A Delsarte–Yudin test of the tensor product of simplices with 4 and 4 vertices with all antipodes as a ground state of 1/r on S⁸

N = 32 classical particles lie on the unit sphere in ℝ⁹, and r is the chord between two. The energy E sums 1/r over all 496 pairs, and E₀ is its minimum. The candidate is the tensor products of unit vectors to the vertices of regular simplices of 4 and 4 points, together with their negatives.

Bounds are rounded outwards (lower ones down, upper ones up). Unlike other decimals, differences from a bound (also as percentages) use its printed value, and shares of the slack are rounded so that they add up.

Inner products multiply. Changing a factor contributes −1/3 and −1/3 respectively, in 3 and 3 ways. The negatives repeat each count with the opposite sign.

With t = x·y = 1 − r²/2, a pair has f(t) = 1/(2 − 2t)^(1/2). The zonal polynomials of S⁸ are P₁ = t, P₂ = (9t² − 1)/8, P₃ = (11t³ − 3t)/8, P₄ = (143t⁴ − 66t² + 3)/80, … Decimals are calculated from unrounded values, and then rounded.
t | partners n | f | P₂ | P₃ | P₄
−1 | 1 | 0.5 | 1 | −1 | 1
−1/3 | 6 | 0.6123724 | 0 | 2/27 | −13/405
−1/9 | 9 | 0.6708204 | −1/9 | 29/729 | 181/6561
1/9 | 9 | 0.75 | −1/9 | −29/729 | 181/6561
1/3 | 6 | 0.8660254 | 0 | −2/27 | −13/405
So E/N = ½ Σ n f = 11.07889. The candidate's structure factors S_k = 1 + Σ n P_k are S₁ = 0, S₂ = 0, S₃ = 0, S₄ = 7696/3645, so it's a 3-design. Any configuration's S_k are sums of squares, and for h = Σ c_k P_k,
2E/N = 32c₀ − h(1) + Σ n (f − h) + Σ_(k≥1) c_k S_k.
A bound needs h ≤ f and c₁, c₂, … ≥ 0.

In an ideal 3-design, the 31 partners would have Σt = −1, Σt² = 23/9, Σt³ = −1. Gauss quadrature puts them at the roots of 99t² + 36t − 7, that is at −0.5039, 0.1403, with weights 8.3, 22.7. Let h touch f nearby. The divided differences of f at −1/2, −1/2, 1/7, 1/7 are
order 0: 0.5773503, 0.5773503, 0.7637626, 0.7637626
order 1: 0.1924501, 0.2899748, 0.4455282
order 2: 0.151705, 0.241972
order 3: 0.1404153
Newton's products expand as
t + 1/2 = 1/2 + P₁
(t + 1/2)² = 13/36 + P₁ + (8/9) P₂
(t + 1/2)²(t − 1/7) = 5/84 + (117/308) P₁ + (16/21) P₂ + (8/11) P₃
So h = 0.7367157 + 0.3974947 P₁ + 0.241832 P₂ + 0.1021202 P₃. The slack f − h = (t + 1/2)²(t − 1/7)² f⁽⁴⁾(ξ)/24 is nonnegative, like every derivative of f. Hence E₀/N ≥ (32c₀ − h(1))/2 ≈ (32 × 0.7367157 − 1.478163)/2, and
11.0483 ≤ E₀/N ≤ 11.0789.

These bounds differ by 0.0306, which is 6.3% of the 0.483 saved over random positions. Of the slack, 34.5% comes from t = −1, 5.8% from t = −1/3, 15.9% from t = −1/9, 0.8% from t = 1/9 and 43.0% from t = 1/3. The candidate is not a ground state: numerical descent reaches a verified E/N ≤ 11.0539, which is below the candidate's E/N by 0.0250, or 82% of the gap. So 11.0483 ≤ E₀/N ≤ 11.0539.

Lower degrees give 10.78 (degree 1, contacts at −0.032) and 10.97 (degree 2, contacts at −1, 0.052).